Young-diagram inequalities for an SU(3) strip with three sites, one square and two pentagons per cell

For each n ∈ ℤ, the sites aₙ, bₙ and cₙ have three states (colours), P swaps two sites, and

H = Σₙ [P(aₙ, cₙ) + P(aₙ, aₙ₊₁) + P(aₙ, bₙ₊₁) + P(bₙ, cₙ₊₁) + P(cₙ, aₙ₊₂)].

Bound the ground-state energy per cell, e, in exact rationals.

Bounds are rounded outwards (lower ones down, upper ones up). The gap and percentages come from the printed bounds.

Averaged over n, let x = ⟨P(aₙ, cₙ)⟩, y = ⟨P(aₙ, aₙ₊₁)⟩, z = ⟨P(aₙ, bₙ₊₁)⟩, u = ⟨P(bₙ, cₙ₊₁)⟩ and v = ⟨P(cₙ, aₙ₊₂)⟩, so that e = x + y + z + u + v. A block here is two groups of sites, with one coupling inside each and one between them. The sum P(A) of all swaps in a group equals Σ(column − row) over the boxes of its Young diagram, which has at most three rows and is written by row lengths. The swaps across are P(A; B) = P(A ∪ B) − P(A) − P(B), and α⊗β → γ gives the diagrams of A, B and A ∪ B. A block's lowest level is a linear inequality on the means, and a linear program combines these.

Single bonds give x ≥ −1, y ≥ −1, z ≥ −1, u ≥ −1 and v ≥ −1, so e ≥ −1 − 1 − 1 − 1 − 1 = −5. Such blocks of three gain nothing in x, y, z, u and v alone.

Blocks of four sites:
- P(a₁, a₃; c₁, a₂) is least for [11]⊗[2] → [211], at −2 + 1 − 1 = −2, tied with [2]⊗[11] → [211] and [2]⊗[2] → [22], so x + 2y + v ≥ −2 (the last optimum had −4).
- P(b₁, a₂, a₄; c₂) is least for [21]⊗[1] → [211], at −2 − 0 = −2, so x + u + v ≥ −2 (was −3).
Then e = (1/2)(x + 2y + v) + (1/2)(x + u + v) + z + (1/2)u ≥ −1 − 1 − 1 − 1/2 = −7/2 = −3.5. An optimal point is x = −1/2, y = −1/2, z = −1, u = −1, v = −1/2.

Blocks of five sites:
- P(c₁, a₂, c₃, b₄; a₃) is least for [22]⊗[1] → [221], at −2 − 0 = −2, tied with [31]⊗[1] → [311], so x + y + z + v ≥ −2 (was −5/2).
Then e = (x + y + z + v) + u ≥ −2 − 1 = −3. An optimal point is x = 0, y = 0, z = −1, u = −1, v = −1. Such blocks of six gain nothing in x, y, z, u and v alone.

All two-group blocks of up to six among nine consecutive sites (ordered a₁, b₁, c₁, a₂, …), with 24 unknowns, stay at −3.

From above, take products of antisymmetrized blocks. A swap is −1 inside one, and between blocks its mean is the chance of equal colours. Periods of 1, 2, 3 and 4 cells were searched.
- Single sites, repeated every two cells: give colour 1 to a₁, b₁, colour 2 to c₁, a₂ and colour 3 to b₂, c₂. Then x = 0, y = 0, z = 0, u = 0 and v = 0, so e ≤ 0.
- Pairs, repeated every two cells: antisymmetrize a₁b₂ in colours {1, 2} and b₁c₂ in colours {1, 2}; give colour 3 to c₁, a₂. Then x = 0, y = 0, z = (−1 + 0)/2 = −1/2, u = (−1 + 0)/2 = −1/2 and v = 0, so e ≤ −1.
- Up to three sites: nothing lower was found.

Numerically, weighted clusters of 9 sites certify e ≥ −2.766 (0.6 s for the best cluster tried), and a matrix-product state of bond dimension 32 certifies e ≤ −1.940 (7 s). The gap between the rational bounds −3 and −1 is 2.00, about 55% of the best upper bound's depth below the infinite-temperature energy of 5/3.

The matrix-product state has x = −0.376, y = −0.173, z = −0.370, u = −0.874 and v = −0.149 (uncertified).

With coupling J on the v bonds, e = x + y + z + u + Jv. Other blocks then matter too:
- P(c₁, a₂, b₂; a₁) is least for [21]⊗[1] → [211], at −2 − 0 = −2, so x + y + z ≥ −2.

J | optimal x, y, z, u, v | e ≥
0 to 1 | −1, 0, −1, −1, 0 | −3
1 to 4 | 0, 0, −1, −1, −1 | −2 − J